Staging in an intercalation compound, with V₄, V₅, V₆, V₇ and μ

Each gallery of an infinite layered host is empty or full, n = 0 or 1, and full galleries must be at least 4 apart. The energy is the sum over i of w = V₄nᵢ₋₄nᵢ + V₅nᵢ₋₅nᵢ + V₆nᵢ₋₆nᵢ + V₇nᵢ₋₇nᵢ − μnᵢ. Bound the least energy per gallery, E₀, over all sequences, for (V₄, V₅, V₆, V₇, μ) = (4, 1, 2, −3, 11), (2, 2, 1, 2, 4) and (2, 5, −2, −5, 10).

A sequence is a walk v → v′ on 14 states, the last seven symbols, and w(x) is the cost of appending x, with × if that is forbidden. For any function u, u(v′) − u(v) telescopes, so E₀ ≥ min [w + u(v′) − u(v)] over all steps. Any cycle's mean cost is an upper bound, and the best u reaches the minimum mean cycle.

For (4, 1, 2, −3, 11), no step is cheaper than appending 1 to 1000000, so E₀ ≥ −3 − 11 = −14. Howard's policy iteration chooses one step p from each state, at first the cheapest. It keeps the best cycle, reroutes the states that miss it, and solves u(v) = w − (cycle mean) + u(v′) along p. The next round takes the steps of least w + u(v′). The table gives each round's p, after rerouting, and its u.

v | w(0) | w(1) | p₁ | u₁ | p₂ | u₂
0000000 | 0 | −11 | 1 | −4 | 1 | −5
0000001 | 0 | × | 0 | 21/4 | 0 | 4
0000010 | 0 | × | 0 | 7/2 | 0 | 2
0000100 | 0 | × | 0 | 7/4 | 0 | 0
0001000 | 0 | −7 | 1 | 0 | 0 | −2
0010000 | 0 | −10 | 1 | −3 | 1 | −4
0010001 | 0 | × | 0 | 21/4 | 0 | 4
0100000 | 0 | −9 | 1 | −2 | 0 | −6
0100001 | 0 | × | 0 | 21/4 | 0 | 4
0100010 | 0 | × | 0 | 7/2 | 0 | 2
1000000 | 0 | −14 | 1 | −7 | 1 | −8
1000001 | 0 | × | 0 | 21/4 | 0 | 4
1000010 | 0 | × | 0 | 7/2 | 0 | 2
1000100 | 0 | × | 0 | 7/4 | 0 | 0

Gaps are relative to the full range of the energy per gallery, from the minimum to the maximum mean cycle, 2.
Round 1: repeating (1000) gives E₀ ≤ −7/4. The worst step, 0100000 → 1000000, gives E₀ ≥ −7 + 2 = −5, a gap of 163%.
Round 2: repeating (00100) gives E₀ ≤ −2. Take u = u₂. Then no excess Δ = w + u(v′) − u(v) + 2 is negative:

v | u | Δ(0) | Δ(1)
0000000 | −5 | 2 | 0
0000001 | 4 | 0 | ×
0000010 | 2 | 0 | ×
0000100 | 0 | 0 | ×
0001000 | −2 | 0 | 1
0010000 | −4 | 0 | 0
0010001 | 4 | 0 | ×
0100000 | −6 | 0 | 3
0100001 | 4 | 0 | ×
0100010 | 2 | 0 | ×
1000000 | −8 | 5 | 0
1000001 | 4 | 0 | ×
1000010 | 2 | 0 | ×
1000100 | 0 | 0 | ×

Δ vanishes along 0100001 → 1000010 → 0000100 → 0001000 → 0010000 → 0100001, which repeats (00001), which is stage 5, so E₀ = (V₅ − μ)/5 = −2. Other cycles, such as (0000001), have no excess either. In all, 10 steps on 9 states lie on such cycles. The largest eigenvalue of their adjacency matrix is the root 1.1237 of x⁵ + x⁴ − x² − x − 1, whose logarithm, 0.117, is the residual entropy per gallery. Now vary μ alone. As E₀ is concave, certificates at the crossings and limits (not shown) prove the whole table.

a ground state | E₀ | range
(0) | 0 | μ ≤ −3
(0000001) | (−3 − μ)/7 | −3 ≤ μ ≤ 11
(00001) | (1 − μ)/5 | 11 ≤ μ ≤ 16
(0001) | (4 − μ)/4 | μ ≥ 16

For (2, 2, 1, 2, 4), no step is cheaper than appending 1 to 0000000, so E₀ ≥ −4.

v | w(0) | w(1) | p₁ | u₁ | p₂ | u₂
0000000 | 0 | −4 | 1 | −2 | 1 | −2
0000001 | 0 | × | 0 | 3/2 | 0 | 3/2
0000010 | 0 | × | 0 | 1 | 0 | 1
0000100 | 0 | × | 0 | 1/2 | 0 | 1/2
0001000 | 0 | −2 | 1 | 0 | 1 | 0
0010000 | 0 | −2 | 1 | 0 | 0 | −1/2
0010001 | 0 | × | 0 | 3/2 | 0 | 3/2
0100000 | 0 | −3 | 1 | −1 | 1 | −1
0100001 | 0 | × | 0 | 3/2 | 0 | 3/2
0100010 | 0 | × | 0 | 1 | 0 | 1
1000000 | 0 | −2 | 1 | 0 | 0 | −3/2
1000001 | 0 | × | 0 | 3/2 | 0 | 3/2
1000010 | 0 | × | 0 | 1 | 0 | 1
1000100 | 0 | × | 0 | 1/2 | 0 | 1/2

Gaps are relative to the full range, 1/2.
Round 1: repeating (1000) gives E₀ ≤ −1/2. The worst step, 1000000 → 0000000, gives E₀ ≥ −2, a gap of 300%.
Round 2: repeating (1000) gives E₀ ≤ −1/2. Take u = u₂. Then no excess Δ = w + u(v′) − u(v) + 1/2 is negative:

v | u | Δ(0) | Δ(1)
0000000 | −2 | 1/2 | 0
0000001 | 3/2 | 0 | ×
0000010 | 1 | 0 | ×
0000100 | 1/2 | 0 | ×
0001000 | 0 | 0 | 0
0010000 | −1/2 | 0 | 1/2
0010001 | 3/2 | 0 | ×
0100000 | −1 | 0 | 0
0100001 | 3/2 | 0 | ×
0100010 | 1 | 0 | ×
1000000 | −3/2 | 0 | 3/2
1000001 | 3/2 | 0 | ×
1000010 | 1 | 0 | ×
1000100 | 1/2 | 0 | ×

Δ vanishes along 0010001 → 0100010 → 1000100 → 0001000 → 0010001, which repeats (0001), which is stage 4, so E₀ = (V₄ − μ)/4 = −1/2. Other cycles, such as (000001) and (00000001), have no excess either. In all, 14 steps on 12 states lie on such cycles. The largest eigenvalue of their adjacency matrix is the root 1.2106 of x⁶ − x⁴ − 1, whose logarithm, 0.191, is the residual entropy per gallery. Now vary μ alone.

a ground state | E₀ | range
(0) | 0 | μ ≤ 0
(00000001) | −μ/8 | 0 ≤ μ ≤ 4
(0001) | (2 − μ)/4 | μ ≥ 4

For (2, 5, −2, −5, 10), no step is cheaper than appending 1 to 1000000, so E₀ ≥ −5 − 10 = −15.

v | w(0) | w(1) | p₁ | u₁ | p₂ | u₂ | p₃ | u₃
0000000 | 0 | −10 | 1 | −2 | 1 | −2 | 1 | −55/7
0000001 | 0 | × | 0 | 6 | 0 | 6 | 0 | 0
0000010 | 0 | × | 0 | 4 | 0 | 4 | 0 | −15/7
0000100 | 0 | × | 0 | 2 | 0 | 2 | 0 | −30/7
0001000 | 0 | −8 | 1 | 0 | 1 | 0 | 0 | −45/7
0010000 | 0 | −5 | 1 | 3 | 0 | −3 | 0 | −60/7
0010001 | 0 | × | 0 | 6 | 0 | 6 | 0 | 0
0100000 | 0 | −12 | 1 | −4 | 0 | −5 | 0 | −75/7
0100001 | 0 | × | 0 | 6 | 0 | 6 | 0 | 0
0100010 | 0 | × | 0 | 4 | 0 | 4 | 0 | −15/7
1000000 | 0 | −15 | 1 | −7 | 1 | −7 | 1 | −90/7
1000001 | 0 | × | 0 | 6 | 0 | 6 | 0 | 0
1000010 | 0 | × | 0 | 4 | 0 | 4 | 0 | −15/7
1000100 | 0 | × | 0 | 2 | 0 | 2 | 0 | −30/7

Gaps are relative to the full range, 15/7.
Round 1: repeating (1000) gives E₀ ≤ −2. The worst step, 0010000 → 0100000, gives E₀ ≥ −4 − 3 = −7, a gap of 233%.
Round 2: repeating (1000) gives E₀ ≤ −2. The worst step, 0001000 → 0010000, gives E₀ ≥ −3, a gap of 47%.
Round 3: repeating (0000001) gives E₀ ≤ −15/7. Take u = u₃. Then no excess Δ = w + u(v′) − u(v) + 15/7 is negative:

v | u | Δ(0) | Δ(1)
0000000 | −55/7 | 15/7 | 0
0000001 | 0 | 0 | ×
0000010 | −15/7 | 0 | ×
0000100 | −30/7 | 0 | ×
0001000 | −45/7 | 0 | 4/7
0010000 | −60/7 | 0 | 40/7
0010001 | 0 | 0 | ×
0100000 | −75/7 | 0 | 6/7
0100001 | 0 | 0 | ×
0100010 | −15/7 | 0 | ×
1000000 | −90/7 | 50/7 | 0
1000001 | 0 | 0 | ×
1000010 | −15/7 | 0 | ×
1000100 | −30/7 | 0 | ×

Δ vanishes along 0000001 → 0000010 → 0000100 → 0001000 → 0010000 → 0100000 → 1000000 → 0000001, which repeats (0000001), which is stage 7, so E₀ = (V₇ − μ)/7 = −15/7. No other cycle ties. A cheapest fault, …(0000001) 00010000001 (0000001)…, pays 4/7 on 0001000 → 0010001. Now vary μ alone.

a ground state | E₀ | range
(0) | 0 | μ ≤ −5
(0000001) | (−5 − μ)/7 | −5 ≤ μ ≤ 34/3
(0001) | (2 − μ)/4 | μ ≥ 34/3